Moment hierarchy for a compass-type model on a 1/4-depleted body-centred cubic lattice, K = −1

Spins 1/2 with Pauli matrices σ = (X, Y, Z) sit on an infinite body-centred cubic lattice with 1/4 of its sites removed. Its 3D cell has three sites (A, B1, B2), and B1(−1,0,0) is B1 shifted by (−1,0,0) cells. Each cell's eight bonds are equivalent, with K = −1: x-bonds A–B1, A–B1(−1,0,0), A–B2(0,0,1), A–B2(1,0,1); y-bonds A–B1(0,−1,0), A–B1(−1,−1,0), A–B2, A–B2(1,0,0).
H = Σ K σᵞᵢσᵞⱼ counts each bond once. Here γ is the bond's own axis. Bound the ground-state energy per site, e.

Bounds are rounded outwards (lower ones down, upper ones up). Gaps and percentages come from the printed numbers.

Let k be the mean of ⟨σᵞσᵞ⟩ over the bonds. Then e = −(8/3)k. A symmetry that permutes the bonds' axes permutes X, Y and Z with them, by a rotation that includes time reversal if the permutation is odd. Squares give a first bound. Products are symmetrized, so that anticommuting strings cancel, and a string outside H is bounded by ±1.
Call A site 0 and B1, B1(−1,0,0), B2(0,0,1), B2(1,0,1), B2, B1(0,−1,0), B2(1,0,0), B1(−1,−1,0) sites 1 to 8, with T₁ = X₀X₁+X₀X₂+X₀X₃+X₀X₄+Y₀Y₅+Y₀Y₆+Y₀Y₇+Y₀Y₈. For V = −5.7 + T₁,
  0 ≤ V² = 32.49 − 11.4 T₁ + T₁².
On average T₁ = 8k and T₁² ≤ 32, so −91.2 k ≥ −64.49.
Multiplying by 0.02924 gives e ≥ −1.88569 + R, with the remainder R = 0.00003 k (rounded away from zero). Since k ≥ −1, R ≥ −0.00003. So e ≥ −1.8858.

Any state bounds e from above. These repeat a unit along the given cell vectors, perhaps with commuting or disjoint gates on top, so that interval arithmetic can evaluate them on the infinite lattice.
optimized unit | repeated by | e ≤
three unentangled spins | (1,0,0) (0,1,0) (0,0,1) | −1.3333
three spins with 8 commuting gates exp(−iθSᶻSᶻ), one a bond, in local axes | (1,0,0) (0,1,0) (0,0,1) | −1.4444
one 15-site cluster | (2,1,−1) (1,0,1) (1,−1,−1) | −1.4041
one 12-site cluster joined by three 4-site gates | (2,1,−1) (1,0,1) (1,−1,0) | −1.4485

The matrix ⟨P†Q⟩ over any list of operators is positive semidefinite in every state. A ground state averaged over symmetries keeps its energy, so entries can be equated under translations and 8 point operations, and many vanish or coincide by spin symmetries and time reversal. Optimizing over the remaining entries, or moments, is a semidefinite program, whose dual certificate is verified in interval arithmetic. Lists are centred on A and B1, with 1 included, and reach is the sum of an operator's sites' distances from the centre, in bonds. For example, with A, B1, B2, B1(−1,0,0) as sites 0 to 3, the matrix's real part includes
P \ Q | X₀ | X₁ | X₃ | iZ₀Y₂
X₀ | 1 | k | k | k
X₁ | k | 1 | ⟨X₁X₃⟩ | 0
X₃ | k | ⟨X₁X₃⟩ | 1 | 0
iZ₀Y₂ | k | 0 | 0 | 1

rung | operators added (how many at each centre) | moments | e ≥ | relative gap to −1.4485 | seconds
1 | X, Y, Z to reach 1 (27+15); H's own bond strings to reach 1 (8+4) | 7 | −1.8857 | 30% | <0.1
2 | X, Y, Z to reach 4 (387+441); H's own bond strings to reach 5 (120+84) | 404 | −1.8857 | 30% | 0.3
3 | other Pauli strings on bonds to reach 5 (960+672) | 531 | −1.5585 | 7.6% | 0.6
4 | products of spins two steps apart to reach 2 (378+234) | 1173 | −1.5171 | 4.7% | 2
5 | three-spin products to reach 2 (756+162) | 1305 | −1.5115 | 4.3% | 2
6 | other Pauli strings on bonds to reach 7 (2048+2048); products of spins two steps apart to reach 4 (1530+1332); three-spin products to reach 4 (1836+1134) | 3800 | −1.4953 | 3.2% | 21
Three-spin products live on connected triples.

Starting from rung 5's −1.5115, each group of operators is either dropped or extended by one shell, and the extensions' gains were used to choose rung 6:
operators | e ≥ if dropped | next reach (how many) | moments | e ≥ if extended
X, Y, Z | −1.5247 | not run | – | –
H's own bond strings | −1.5119 | 7 (256+256) | 2323 | −1.5107
other Pauli strings on bonds | −1.5276 | 7 (2048+2048) | 1452 | −1.5092
products of spins two steps apart | −1.5282 | 4 (1530+1332) | 2645 | −1.5044
three-spin products | −1.5171 | 3 (1404+918) | 1417 | −1.5058
Dropping products of spins two steps apart costs most, 0.0167 or 27% of that rung's gap. Of the extensions that were run, that of products of spins two steps apart gains most, 0.0071 or 11% of that rung's gap.

Rung 6 raises the −1.8858 worked out above to −1.4953, with a separate certificate that isn't printed. So −1.4953 ≤ e ≤ −1.4485, which is 0.1152 to 0.1620 below the unentangled state's −1.3333. Diagonalizing 12 sites with periods (2,0,0) (0,1,1) (0,1,−1) gives an uncertified −1.5206, which the lower bound rules out for the infinite lattice.